Three lower bounds compared for a quartic-plus-sextic potential on the line

(a) A particle on the line has H = −d²/dx² + V with V = x⁶/4 + 9x⁴ (ħ²/2m = 1). E₀ is its lowest energy. Bound E₀ by a solvable potential, by a factorization and by Temple's inequality.
(b) As in (a), with V = 2x⁶ + 9x⁴.

Bounds are rounded outwards (lower ones down, upper ones up), and energy variances are rounded up. Gaps, percentages and ratios of misses come from the rounded numbers as printed.

(a) The ground state has no node, so work among even states. By symmetry all formulas are written for x > 0.

The harmonic potential V₀ = 4x² has levels eₙ = 2(4n + 1). Since
  V − V₀ + 1/2 = x⁶/4 + 9x⁴ − 4x² + 1/2 = 8(x² − 1/4)² + x⁶/4 + x⁴ ≥ 0
min–max gives E₀ ≥ 2 − 1/2 = 3/2.

For real W(x), integrating ‖ψ′ + Wψ‖² by parts gives H = A†A + U, with A = d/dx + W and U = V + W′ − W² (W(0) = 0 leaves no boundary term). As A†A ≥ 0, E₀ ≥ inf U, and a number lies under U if the difference can be written with no negative term. With W = kx³ + bx² + ax, U = (1/4 − k²)x⁶ − 2bkx⁵ + (−2ak − b² + 9)x⁴ − 2abx³ + (3k − a²)x² + 2bx + a, and inf U is largest near a = 2.06, b = 0.738 and k = 0.480. For W = 9x³/20 + 3x²/4 + 41x/20,
  W′ = 27x²/20 + 3x/2 + 41/20 and W² = 81x⁶/400 + 27x⁵/40 + 963x⁴/400 + 123x³/40 + 1681x²/400
  U = 19x⁶/400 − 27x⁵/40 + 2637x⁴/400 − 123x³/40 − 1141x²/400 + 3x/2 + 41/20
  U − 41/20 = x(x − 3/5)²[(19/400)x(x − 618/95)² + 363249x/95000 + 103701/25000] + 1249x²/50000 + 4191x/625000 ≥ 0
so E₀ ≥ 41/20 = 2.05.

Let E₁ be the next level in this sector. The harmonic potential V₀ = 16x² has levels eₙ = 4(4n + 1). Since
  V − V₀ + 7 = x⁶/4 + 9x⁴ − 16x² + 7 = (x² − 2/3)²(x²/4 + 13/12) + (33/4)(x² − 8/9)² ≥ 0
min–max gives E₁ ≥ 20 − 7 = 13. If E₁ ≥ ρ, then (H − E₀)(H − ρ) ≥ 0, so a state of mean energy η < ρ and variance σ² gives Temple's bounds η − σ²/(ρ − η) ≤ E₀ ≤ η.

For ψ = φ = e^(−3x²/2), (H − 3)ψ = (x⁶/4 + 9x⁴ − 9x²)φ. Averaging over the normalized φ², ⟨xⁿ⁺²⟩/⟨xⁿ⟩ = (n + 1)/6, so ⟨x²⟩ = 1/6, ⟨x⁴⟩ = 1/12, ⟨x⁶⟩ = 5/72, ⟨x⁸⟩ = 35/432, ⟨x¹⁰⟩ = 35/288 and ⟨x¹²⟩ = 385/1728. Then
  (ψ, (H − 3)ψ) = ⟨x⁶/4 + 9x⁴ − 9x²⟩ = 5/288 + 3/4 − 3/2 = −211/288
  ‖(H − 3)ψ‖² = ⟨x¹²/16 + 9x¹⁰/2 + 153x⁸/2 − 162x⁶ + 81x⁴⟩ = 385/27648 + 35/64 + 595/96 − 45/4 + 27/4 = 62449/27648
so η = 3 − 211/288 = 653/288 and σ² = 62449/27648 − (211/288)² < 1.73. Thus E₀ ≥ 653/288 − 1.73/(13 − 653/288) > 2.106.

So 2.106 ≤ E₀ ≤ 2.268, a gap of 7.3% of the zero-point energy. Numerically (uncertified) E₀ ≈ 2.2201. On the same scale the lower bounds 1.500, 2.050 and 2.106 miss it by 32%, 7.7% and 5.1%, and the upper by 2.2%. Here Temple's inequality comes 0.1701/0.1141 ≈ 1.5 times closer than the factorization.

(b) The harmonic potential V₀ = 4x² has levels eₙ = 2(4n + 1). Since
  V − V₀ + 1/2 = 2x⁶ + 9x⁴ − 4x² + 1/2 = 8(x² − 1/4)² + 2x⁶ + x⁴ ≥ 0
min–max gives E₀ ≥ 2 − 1/2 = 3/2.

With W = bx³ + ax, U = (2 − b²)x⁶ + (9 − 2ab)x⁴ + (3b − a²)x² + a, and inf U is largest near a = 2.29 and b = 1.41. For W = 11x³/8 + 9x/4,
  W′ = 33x²/8 + 9/4 and W² = 121x⁶/64 + 99x⁴/16 + 81x²/16
  U = 7x⁶/64 + 45x⁴/16 − 15x²/16 + 9/4
  U − 139/64 = 7x⁶/64 + 45x⁴/16 − 15x²/16 + 5/64 = (45/16)(x² − 1/6)² + 7x⁶/64 ≥ 0
so E₀ ≥ 139/64 > 2.171.

The harmonic potential V₀ = 1764x²/121 has levels eₙ = (42/11)(4n + 1). Since
  V − V₀ + 26/5 = 2x⁶ + 9x⁴ − 1764x²/121 + 26/5 = (x² − 2/3)²(2x² + 35/3) + 32x²/363 + 2/135 ≥ 0
min–max gives E₁ ≥ 210/11 − 26/5 = 764/55 > 27/2.

For ψ = φ = e^(−7x²/4), (H − 7/2)ψ = (2x⁶ + 9x⁴ − 49x²/4)φ. Averaging over the normalized φ², ⟨xⁿ⁺²⟩/⟨xⁿ⟩ = (n + 1)/7, so ⟨x²⟩ = 1/7, ⟨x⁴⟩ = 3/49, ⟨x⁶⟩ = 15/343, ⟨x⁸⟩ = 15/343, ⟨x¹⁰⟩ = 135/2401 and ⟨x¹²⟩ = 1485/16807. Then
  (ψ, (H − 7/2)ψ) = ⟨2x⁶ + 9x⁴ − 49x²/4⟩ = 30/343 + 27/49 − 7/4 = −1525/1372
  ‖(H − 7/2)ψ‖² = ⟨4x¹² + 36x¹⁰ + 32x⁸ − 441x⁶/2 + 2401x⁴/16⟩ = 5940/16807 + 4860/2401 + 480/343 − 135/14 + 147/16 = 893229/268912
so η = 7/2 − 1525/1372 = 3277/1372 and σ² = 893229/268912 − (1525/1372)² < 2.09. Thus E₀ ≥ 3277/1372 − 2.09/(27/2 − 3277/1372) > 2.200.

So 2.200 ≤ E₀ ≤ 2.389, a gap of 8.2% of the zero-point energy. Numerically (uncertified) E₀ ≈ 2.3110. On the same scale the lower bounds 1.500, 2.171 and 2.200 miss it by 35%, 6.1% and 4.8%, and the upper by 3.4%. Here Temple's inequality comes 0.14/0.111 ≈ 1.3 times closer than the factorization.